A wire network of eight cells at flux 1/8 per square

· · 1 · ·
2 3 4 4 5
6 6 7 8 ·

Equal digits mark the unit squares of one cell, and thin wires follow the cells' outlines. With f = 1/8 flux quanta per square, bound the lowest eigenvalue λ of (−i d/ds − a)², where a is the vector potential along a wire and junctions are Kirchhoff. In a superconductor, λ sets the Little–Parks shift of Tc.

Bounds are rounded outwards (lower ones down, upper ones up). Percentages come from the printed bounds.

From the picture's lower left corner, the junctions are at A(1, 2), B(2, 2), C(3, 2), D(4, 2), E(0, 1), F(1, 1), G(2, 1), H(3, 1), I(4, 1), J(2, 0), K(3, 0). A ring of length P whose flux is δ from an integer costs at least (2πδ/P)². Share out each wire's kinetic energy among rings:

cells enclosed | wires | P | flux | level | share | share×level ≥
1 | BC BC′ | 4 | 1/8 | π²/256 | 1/2 | 0.0192
2 | AE AF EF | 4 | 1/8 | π²/256 | 2/5 | 0.0154
5 | DI DI′ | 4 | 1/8 | π²/256 | 1/2 | 0.0192
6 | EF EJ FG GJ | 6 | 1/4 | π²/144 | 1/5 | 0.0137
8 | HI HK IK | 4 | 1/8 | π²/256 | 1/5 | 0.0077
2, 6 | AE AF EJ FG GJ | 8 | 3/8 | 9π²/1024 | 1/10 | 0.0086
3, 6 | AB AF BG EF EJ GJ | 8 | 3/8 | 9π²/1024 | 1/10 | 0.0086
6, 7 | EF EJ FG GH HK JK | 8 | 3/8 | 9π²/1024 | 1/10 | 0.0086
1, 4, 5 | BC′ BG CD DI′ GH HI | 10 | 1/2 | π²/100 | 3/10 | 0.0296
1, 4, 7 | BC′ BG CD DI GJ HI HK JK | 10 | 1/2 | π²/100 | 1/5 | 0.0197
2, 3, 6 | AB AE BG EJ GJ | 8 | 1/2 | π²/64 | 1/5 | 0.0308
2, 6, 7 | AE AF EJ FG GH HK JK | 10 | 1/2 | π²/100 | 1/10 | 0.0098
3, 4, 5 | AB AF BC CD DI′ FG GH HI | 10 | 1/2 | π²/100 | 1/10 | 0.0098
3, 4, 8 | AB AF BC CD DI FG GH HK IK | 10 | 1/2 | π²/100 | 1/10 | 0.0098
4, 5, 8 | BC BG CD DI′ GH HK IK | 10 | 1/2 | π²/100 | 1/10 | 0.0098
4, 7, 8 | BC BG CD DI GJ IK JK | 8 | 1/2 | π²/64 | 1/10 | 0.0154
6, 7, 8 | EF EJ FG GH HI IK JK | 10 | 1/2 | π²/100 | 1/5 | 0.0197
3, 4, 7, 8 | AB AF BC CD DI FG GJ IK JK | 10 | 5/8 | 9π²/1600 | 1/10 | 0.0055

No wire's shares may exceed 1 in all, and each wire collects share×level from every ring through it. The phase θ is for later.

wire | cells beside it | ℓ | θ = 2πf∫x dy | share used | cost per probability
AB | 3 | 1 | 0 | 3/5 | 0.0086 + 0.0308 + 0.0098 + 0.0098 + 0.0055 = 0.0645
AE | 2 | 2 | 0 | 4/5 | 0.0154 + 0.0086 + 0.0308 + 0.0098 = 0.0646
AF | 2, 3 | 1 | −π/4 | 1 | 0.0154 + 0.0086 + 0.0086 + 0.0098 + 0.0098 + 0.0098 + 0.0055 = 0.0675
BC | 1, 4 | 1 | 0 | 1 | 0.0192 + 0.0098 + 0.0098 + 0.0098 + 0.0154 + 0.0055 = 0.0695
BC′ | 1 | 3 | −π/4 | 1 | 0.0192 + 0.0296 + 0.0197 = 0.0685
BG | 3, 4 | 1 | −π/2 | 1 | 0.0086 + 0.0296 + 0.0197 + 0.0308 + 0.0098 + 0.0154 = 0.1139
CD | 4 | 1 | 0 | 1 | 0.0296 + 0.0197 + 0.0098 + 0.0098 + 0.0098 + 0.0154 + 0.0055 = 0.0996
DI | 4, 5 | 1 | −π | 1 | 0.0192 + 0.0197 + 0.0098 + 0.0154 + 0.0055 = 0.0696
DI′ | 5 | 3 | −5π/4 | 1 | 0.0192 + 0.0296 + 0.0098 + 0.0098 = 0.0684
EF | 2, 6 | 1 | 0 | 1 | 0.0154 + 0.0137 + 0.0086 + 0.0086 + 0.0197 = 0.0660
EJ | 6 | 3 | 0 | 1 | 0.0137 + 0.0086 + 0.0086 + 0.0086 + 0.0308 + 0.0098 + 0.0197 = 0.0998
FG | 3, 6 | 1 | 0 | 1 | 0.0137 + 0.0086 + 0.0086 + 0.0098 + 0.0098 + 0.0098 + 0.0197 + 0.0055 = 0.0855
GH | 4, 7 | 1 | 0 | 1 | 0.0086 + 0.0296 + 0.0098 + 0.0098 + 0.0098 + 0.0098 + 0.0197 = 0.0971
GJ | 6, 7 | 1 | −π/2 | 1 | 0.0137 + 0.0086 + 0.0086 + 0.0197 + 0.0308 + 0.0154 + 0.0055 = 0.1023
HI | 4, 8 | 1 | 0 | 1 | 0.0077 + 0.0296 + 0.0197 + 0.0098 + 0.0197 = 0.0865
HK | 7, 8 | 1 | −3π/4 | 4/5 | 0.0077 + 0.0086 + 0.0197 + 0.0098 + 0.0098 + 0.0098 = 0.0654
IK | 8 | 2 | −π | 4/5 | 0.0077 + 0.0098 + 0.0098 + 0.0154 + 0.0197 + 0.0055 = 0.0679
JK | 7 | 1 | 0 | 4/5 | 0.0086 + 0.0197 + 0.0098 + 0.0154 + 0.0197 + 0.0055 = 0.0787

The cheapest wire bounds the whole, so λ ≥ 0.0645, set by AB. From above, London's trial state has constant modulus. If its phase winds (0, 0, 0, 0, 0, 0, 0, 0) times around the cells, its loop currents 2πj obey Kirchhoff's equations, with lengths as resistances and winding − flux as the source:

4j₁ − j₄ = −1/8
4j₂ − j₃ − j₆ = −1/8
−j₂ + 4j₃ − j₄ − j₆ = −1/8
−j₁ − j₃ + 6j₄ − j₅ − j₇ − j₈ = −1/4
−j₄ + 4j₅ = −1/8
−j₂ − j₃ + 6j₆ − j₇ = −1/4
−j₄ − j₆ + 4j₇ − j₈ = −1/8
−j₄ − j₇ + 4j₈ = −1/8

Thus j ≈ (−0.0584, −0.0784, −0.1001, −0.1087, −0.0584, −0.0883, −0.1014, −0.0838), and Σj×(right side) ≈ 0.1093. Times 4π², over the total length 26, this gives λ ≤ 0.1660. The windings (0, 0, 0, 1, 0, 0, 0, 0) give the next-lowest value, 0.1750.

Solving on each wire gives an exact count. The levels below k² number Σ⌊kℓ/π⌋ plus the negative pivots of the Hermitian matrix with diagonal Σ cot kℓ and off-diagonals −Σexp(iθ)/sin kℓ.

Here every kℓ is below π, so only the pivots count.

k | pivots, A to K | count
0.3787 | 6.08, 6.80, 3.62, 3.47, 3.57, 2.78, 3.48, 5.44, 0.876, 1.44, 0.0056 | 0
0.3788 | 6.08, 6.80, 3.61, 3.47, 3.57, 2.78, 3.48, 5.44, 0.871, 1.42, −0.0047 | 1

The count gives 0.143413 ≤ λ ≤ 0.143490. The rings reach 45% of that upper bound, and London's exceeds it by 16%.

The three methods at this and other fields:

flux f | rings' bound, best shares | λ | London's bound | windings
1/12 | 0.0407 | 0.0717 to 0.0718 | 0.0738 | (0, 0, 0, 0, 0, 0, 0, 0)
1/8 | 0.0685 | 0.143413 to 0.143490 | 0.166 | (0, 0, 0, 0, 0, 0, 0, 0)
1/6 | 0.0813 | 0.166 to 0.167 | 0.194 | (0, 0, 0, 1, 0, 0, 0, 0)
1/4 | 0.116 | 0.187 to 0.188 | 0.202 | (0, 0, 0, 1, 0, 1, 0, 0)
1/3 | 0.0896 | 0.283 to 0.284 | 0.319 | (0, 0, 0, 1, 0, 1, 0, 0)
5/12 | 0.0685 | 0.303 to 0.304 | 0.457 | (0, 1, 0, 1, 0, 1, 0, 1)
1/2 | 0.142 | 0.291 to 0.292 | 0.500 | (0, 0, 1, 1, 1, 1, 0, 1)